Glauber dynamics of a lattice gas on the centred square lattice

Every site of the centred square lattice (each corner site has 4 axial bonds and 4 diagonal bonds; each centre site has 4 diagonal bonds) has a particle (●) or none (○). A configuration's weight has a factor 1/3 per axial bond with both ends occupied, 3/2 per diagonal bond with both ends occupied and 1/4 per particle on centre sites. At rate 1 each site is redrawn given the rest. Bound the generator's least nonzero decay rate Δ, for all large periodic systems whose sides are multiples of 6 cells.

All bounds and ranges are rounded outwards (lower limits down, upper ones up). The percentage width comes from the printed bounds.

Dobrushin's bound. A one-site difference between two coupled copies heals at rate 1. It spreads to a neighbour no faster than its influence, the total variation by which it changes that neighbour's law. So Δ ≥ 1 − Σ influence. Throughout, outside neighbours are treated as independent, even if shared or adjacent, which only adds cases. A site's law, as one neighbour (the partner) changes, with one row for each value of its odds:
other neighbours | odds ●:○ without the partner | P(●) if the partner is ●, ○ | influence
corner site, axial bond (largest only):
axial ●○○, diagonal ●●●● | 27:16 | 9/25, 27/43 | 288/1075
axial ●○○, diagonal ●●●○ | 9:8 | 3/11, 9/17 | 48/187
axial ○○○, diagonal ●●○○ | 9:4 | 3/7, 9/13 | 24/91
axial ○○○, diagonal ●○○○ | 3:2 | 1/3, 3/5 | 4/15
axial ○○○, diagonal ○○○○ | 1:1 | 1/4, 1/2 | 1/4
corner site, diagonal bond (largest only):
axial ●○○○, diagonal ●●● | 9:8 | 27/43, 9/17 | 72/731
axial ●○○○, diagonal ●●○ | 3:4 | 9/17, 3/7 | 12/119
axial ●○○○, diagonal ●○○ | 1:2 | 3/7, 1/3 | 2/21
axial ○○○○, diagonal ●○○ | 3:2 | 9/13, 3/5 | 6/65
axial ○○○○, diagonal ○○○ | 1:1 | 3/5, 1/2 | 1/10
centre site, diagonal bond:
diagonal ●●● | 27:32 | 81/145, 27/59 | 864/8555
diagonal ●●○ | 9:16 | 27/59, 9/25 | 144/1475
diagonal ●○○ | 3:8 | 9/25, 3/11 | 24/275
diagonal ○○○ | 1:4 | 3/11, 1/5 | 4/55
With the largest influences rounded up, weighting corner and centre sites 3:1 multiplies each term by the neighbour's weight over the site's, and 1 − max(4·0.268 + (4/3)·0.101, 12·12/119) is about −0.21, so it fails.

Pairs. Minus the generator is a sum H of projectors hₓ = 1 − (conditional average over site x), which commute unless adjacent, so H² ≥ H + Σ{h,h′} over bonds. Also {h,h′} ≥ −c(th + h′/t) for any t > 0, with c the two sites' maximal correlation given the rest. The largest distinct values:
bond | their odds without each other | joint weights | c²
axial | 27:16, 27:16 | [[243,432], [432,256]] | 124416²/(675·688·675·688) = 0.0718
axial | 27:16, 9:4 | [[81,108], [144,64]] | 10368²/(189·208·225·172) = 0.0707
axial | 27:16, 3:2 | [[27,54], [48,32]] | 1728²/(81·80·75·86) = 0.0714
axial | 3:2, 3:2 | [[3,6], [6,4]] | 24²/(9·10·9·10) = 16/225
diagonal | 9:8, 27:32 | [[729,576], [432,512]] | 124416²/(1305·944·1161·1088) = 0.00995
diagonal | 3:4, 27:32 | [[243,192], [216,256]] | 20736²/(435·472·459·448) = 0.0102
diagonal | 3:4, 9:16 | [[81,96], [72,128]] | 3456²/(177·200·153·224) = 0.00984
diagonal | 1:1, 27:32 | [[81,64], [54,64]] | 1728²/(145·118·135·128) = 0.0101
So c ≤ 0.268 on axial bonds and 0.101 on diagonal bonds. Then weighting corner and centre sites 3:1 multiplies each term by the neighbour's weight over the site's, and 1 − max(4·0.268 + (4/3)·0.101, 12·0.101) is about −0.21, so it fails.

Clusters. A semidefinite program shares the products in H² among the bonds and the connected sets of k sites, so that each set's Σb{h,h′} + Σah is ≥ 0 for every boundary. Then Δ ≥ 1 − Σa, summed over the sets that contain a site.
k | shapes | boundary cases | Δ ≥ (each a constant) | Δ ≥ (each a depends on the neighbours) | unknowns in the latter | seconds
2 | 2 | 290 | fails (≈ −0.21) | 0.0216 | 88 | 0.2
3 | 5 | 5908 | fails (≈ −0.036) | 0.164 | 471 | 19
Without the positive products of non-neighbours, k = 3 gives 0.155.

Upper bound. Δ ≤ ⟨H²⟩/⟨H⟩ for any test function. Take Σεₓuₓ, with u = 1, 0 on ●, ○ and ε having phases in multiples of π/3 whose differences have mean cosine −1 on axial bonds and 0 on diagonal bonds (averaging over the pattern's symmetric images gives every such bond that mean), of size 4:1 on corner and centre sites. With dₓ = hₓuₓ, the ratio is 1 + 2Σ_bonds Re(ε*ε′)⟨dd′⟩/Σ_sites |ε|²⟨d²⟩. Each average lies between its extremes over all boundary conditions of a surrounding patch:
patch | ⟨d²⟩ corner | ⟨d²⟩ centre | ⟨dd′⟩ axial | ⟨dd′⟩ diagonal | Δ ≤
14 sites (0.07 s) | 0.087 to 0.225 | 0.187 to 0.221 | 0.0157 to 0.0534 | −0.0191 to −0.0075 | 0.738
20 sites (1 s) | 0.107 to 0.22 | 0.198 to 0.216 | 0.0179 to 0.0499 | −0.0187 to −0.0088 | 0.694
Per cell, the last is 1 + (−64·0.0179)/(16·0.22 + 0.216). So 0.164 ≤ Δ ≤ 0.694, a width of 76% of the upper bound.